Two coupled potential curves

(a) A particle on the line with two internal states has H = −d²/dx² + [[V₁, C], [C, V₂]] (ħ²/2m = 1), with V₁ = x² + 4x, V₂ = 9x² − x + 2 and C = 3. Enclose its lowest energy E₀.
(b) As in (a), with C = 5.

Bounds are rounded outwards (lower ones down, upper ones up). Gaps and percentages come from the rounded numbers as printed.

(a) Each channel obeys −d²/dx² ≥ W′ − W² with a W of its own. So with Uᵢ = Vᵢ + Wᵢ′ − Wᵢ², H ≥ E if U₁ > E and (U₁ − E)(U₂ − E) ≥ C² everywhere.

The uncoupled oscillators' W₁ = x + 2 and W₂ = 3x − 1/6 give the constants −3 and 179/36, so E₀ ≥ 71/72 − √((287/72)² + 9) > −4.003.

Take W₁ = W₂ = 3x/4 + 4/3, and E = −7/2. Then
  U₁ − E = 7x²/16 + 2x + 89/36 = (7/16)(x + 16/7)² + 47/252
  U₂ − E = 135x²/16 − 3x + 161/36
  (U₁ − E)(U₂ − E) − C² = 945x⁴/256 + 249x³/16 + 4843x²/288 + 55x/36 + 2665/1296 = (945/256)x²(x + 664/315)² + (4169/10080)(x + 700/379)² + 317035/491184
so E₀ ≥ −7/2 = −3.5.

Upper bound. Put exp(−a(x − bᵢ)²/2) in channel i, with overlap exp(−a(b₁ − b₂)²/4). For a = 1, b₁ = −9/5 and b₂ = −4/5, the channels' energies are 1/2 + 1/2 − 99/25 = −74/25 and 1/2 + 9/2 + 214/25 = 339/25, and their coupling is 3e^(−1/4). So E₀ ≤ 53/10 − √((413/50)² + 9e^(−1/2)) < −3.284.

So −3.500 ≤ E₀ ≤ −3.284, a gap of 24% of the height above the lower adiabatic curve's minimum (0.918). Numerically (uncertified) E₀ ≈ −3.2935. On the same scale the lower bounds −4.003 and −3.500 miss it by 77% and 22%, and the upper by 1.0%.

(b) The uncoupled oscillators' W₁ = x + 2 and W₂ = 3x − 1/6 give the constants −3 and 179/36, so E₀ ≥ 71/72 − √((287/72)² + 25) > −5.409.

Take W₁ = W₂ = 2x/3 + 5/6, and E = −17/4. Then
  U₁ − E = 5x²/9 + 26x/9 + 38/9 = (5/9)(x + 13/5)² + 7/15
  U₂ − E = 77x²/9 − 19x/9 + 56/9
  (U₁ − E)(U₂ − E) − C² = 385x⁴/81 + 1907x³/81 + 904x²/27 + 734x/81 + 103/81 = (385/81)(x² + 1907x/770 + 2/5)² + (64/1035)(x − 23/8)² + 9847x²/21252
so E₀ ≥ −17/4 = −4.25.

Take W₁ = 2x/3 + 13/12 and W₂ = 7x/4 + 3/4, and E = −41/10. Then
  U₁ − E = 5x²/9 + 23x/9 + 2587/720 = (5/9)(x + 23/10)² + 157/240
  U₂ − E = 95x²/16 − 29x/8 + 583/80
  (U₁ − E)(U₂ − E) − C² = 475x⁴/144 + 1895x³/144 + 12379x²/768 + 32249x/5760 + 68221/57600 = (x + 1/5)²[(475/144)(x + 341/190)² + 88225/189696] + (25/156)(x + 43/20)²
so E₀ ≥ −41/10 = −4.1.

For a = 1, b₁ = −3/2 and b₂ = −3/4, the channels' energies are 1/2 + 1/2 − 15/4 = −11/4 and 1/2 + 9/2 + 125/16 = 205/16, and their coupling is 5e^(−9/64). So E₀ ≤ 161/32 − √((249/32)² + 25e^(−9/32)) < −3.880.

So −4.100 ≤ E₀ ≤ −3.880, a gap of 31% of the height above the lower adiabatic curve's minimum (0.716). Numerically (uncertified) E₀ ≈ −3.9242. On the same scale the lower bounds −5.409, −4.250 and −4.100 miss it by 207%, 46% and 25%, and the upper by 6.2%.